Ground state of a quantum graph with one independent loop and five Dirichlet ends

The wires are AB, BC, BD, CE, DF, EG, GH, GI, IJ, IK, JK, KL, LM, CO, DO, EO, JO, LO of length 1. On each, the Hamiltonian is −d²/dx². At an end marked O, ψ = 0. At the vertices A to M, ψ is continuous and its outgoing slopes add up to zero. Bound the lowest level λ₁.

Bounds are rounded outwards (lower ones down, upper ones up), and the tabulated energies are rounded up. Gaps come from the printed bounds.

The total length is 18, and cutting AB, DF, GH or LM would isolate a part from O, so rearrangement onto an interval with one free end gives λ₁ ≥ π²/1296 ≥ 0.00761.

The torsion function w solves −w″ = 1. Its vertex values, named after the vertices, obey Σ(own − neighbour's)/ℓ = Σℓ/2, summed over a vertex's wires, of lengths ℓ:

2A − 2B = 1
−2A + 6B − 2C − 2D = 3
−2B + 6C − 2E = 3
−2B + 6D − 2F = 3
−2C + 6E − 2G = 3
−2D + 2F = 1
−2E + 6G − 2H − 2I = 3
−2G + 2H = 1
−2G + 6I − 2J − 2K = 3
−2I + 6J − 2K = 3
−2I − 2J + 6K − 2L = 3
−2K + 6L − 2M = 3
−2L + 2M = 1

So (A, B, C, D, E, F, G, H, I, J, K, L, M) = (289, 256, 186, 194, 203, 227, 324, 357, 313, 232, 284, 208, 241)/66.

wire | ℓ | w, with x from the first end | maximum | ∫w | ∫w²
AB | 1 | 289/66 − x²/2 | 4.379 at A | 139/33 | 17.76
BC | 1 | 128/33 − 37x/66 − x²/2 | 128/33 at B | 151/44 | 11.87
BD | 1 | 128/33 − 29x/66 − x²/2 | 128/33 at B | 3.492 | 12.27
CE | 1 | 31/11 + 25x/33 − x²/2 | 3.105 at x = 25/33 | 100/33 | 9.19
DF | 1 | 97/33 + x − x²/2 | 3.439 at F | 36/11 | 10.73
EG | 1 | 203/66 + 7x/3 − x²/2 | 54/11 at G | 4.076 | 16.89
GH | 1 | 54/11 + x − x²/2 | 119/22 at H | 173/33 | 27.51
GI | 1 | 54/11 + x/3 − x²/2 | 4.965 at x = 1/3 | 54/11 | 24.10
IJ | 1 | 313/66 − 8x/11 − x²/2 | 4.742 at I | 139/33 | 17.87
IK | 1 | 313/66 + 2x/33 − x²/2 | 4.744 at x = 2/33 | 152/33 | 21.23
JK | 1 | 116/33 + 85x/66 − x²/2 | 142/33 at K | 3.992 | 15.99
KL | 1 | 142/33 − 43x/66 − x²/2 | 142/33 at K | 3.811 | 14.63
LM | 1 | 104/33 + x − x²/2 | 3.652 at M | 115/33 | 12.17
CO | 1 | 31/11 − 51x/22 − x²/2 | 31/11 at C | 1.492 | 2.89
DO | 1 | 97/33 − 161x/66 − x²/2 | 97/33 at D | 1.553 | 3.13
EO | 1 | 203/66 − 85x/33 − x²/2 | 3.076 at E | 1.621 | 3.42
JO | 1 | 116/33 − 199x/66 − x²/2 | 116/33 at J | 81/44 | 4.42
LO | 1 | 104/33 − 175x/66 − x²/2 | 104/33 at L | 73/44 | 3.58

For a positive function, the least value of −w″/w is a lower bound (Barta), so λ₁ ≥ 1/max w ≥ 0.1848. As a trial state, w gives λ₁ ≤ ∫w/∫w² ≈ 59.94/229.7, at most 0.2610.

A bound on λ₂ comes from the trace of the Green function. Between vertices it is the inverse R of the conductance matrix, and 462R has the lower triangle

A: 878
B: 416 416
C: 162 162 243
D: 208 208 81 335
E: 70 70 105 35 245
F: 208 208 81 335 35 797
G: 48 48 72 24 168 24 432
H: 48 48 72 24 168 24 432 894
I: 26 26 39 13 91 13 234 234 377
J: 14 14 21 7 49 7 126 126 203 287
K: 16 16 24 8 56 8 144 144 232 196 356
L: 8 8 12 4 28 4 72 72 116 98 178 320
M: 8 8 12 4 28 4 72 72 116 98 178 320 782

Setting ψ = 0 at all vertices lowers no level, and reduces Σ1/λₙ by T = Σℓ(Rᵤᵤ + Rᵤᵥ + Rᵥᵥ)/3 = (1710 + 821 + 959 + 593 + 1467 + 845 + 1758 + 1043 + 867 + 965 + 839 + 854 + 1422 + 243 + 335 + 245 + 287 + 320)/1386 = 5191/462. It leaves the lowest levels π² and π². So 1/λ₁ ≤ T + 1/π², or λ₁ ≥ 0.08820, and 1/λ₂ ≤ T + 2/π² − 1/0.2610, or λ₂ ≥ 0.131. That fails to clear 0.2610.

Grounding one more vertex (ψ = 0 there) gives a lowest level of at most λ₂. The new torsion function peaks at 5.170 for A, 129/26 for B, 4.574 for C, 5.199 for D, 149/40 for E, 5.306 for F, 23/6 for G, 4.088 for H, 4.052 for I, 4.207 for J, 4.185 for K, 47/10 for L and 5.073 for M. With E grounded it has A = 7/2, B = 3, C = 3/2, D = 5/2, F = 3, G = 14/5, H = 33/10, I = 18/5, J = 29/10, K = 18/5, L = 14/5, M = 33/10 and peaks on IK, so Barta gives λ₂ ≥ 0.268.

With more digits, the energy of w is 59.939/229.67 ≈ 0.26098, and its variance is 18/229.67 − 0.26098² ≈ 0.01026. Temple's bound is 0.26098 − 0.01026/(0.268 − 0.26098), which leaves nothing. Each further step solves −v″ = w and replaces w by v. The table gives its energy and variance, and Temple's bound both with λ₂ ≥ 0.268 and with λ₂ ≥ 0.365, which an exact count of levels proves.

step | upper | variance | lower, with 0.268 | with 0.365 | smaller gap/upper | time so far
1 | 0.2610 | 0.01026 | no bound | 0.1623 | 38% | <1 ms
2 | 0.255641 | 0.0003687 | 0.2258 | 0.2522 | 1.3% | 4 ms
3 | 0.25433 | 0.00013 | 0.2448 | 0.2531 | 0.48% | 7 ms
4 | 0.253762 | 5.82×10⁻⁵ | 0.24967 | 0.25323 | 0.21% | 10 ms

With the bound on λ₂ at 1.44 times the last energy, this converges slowly. On a wire of length ℓ, a solution of energy k² is fixed by its end values, which allows an exact count. The number of levels below k² is Σ⌊kℓ/π⌋ plus the number of negative Gaussian pivots of the vertex matrix with diagonal Σ cot kℓ and off-diagonals −1/sin kℓ.

Here every kℓ is below π, so only the pivots count.

k | pivots, A to M | count
0.5032 | 1.82, 3.08, 4.06, 3.58, 4.25, 0.574, 4.37, 0.832, 3.30, 4.15, 1.40, 2.37, 0.0015 | 0
0.5033 | 1.82, 3.08, 4.05, 3.57, 4.25, 0.573, 4.36, 0.831, 3.30, 4.14, 1.39, 2.36, −0.0020 | 1

The count alone gives 0.25321 ≤ λ₁ ≤ 0.25332. The iteration's best lower bound is sharper, so in all 0.25323 ≤ λ₁ ≤ 0.25332.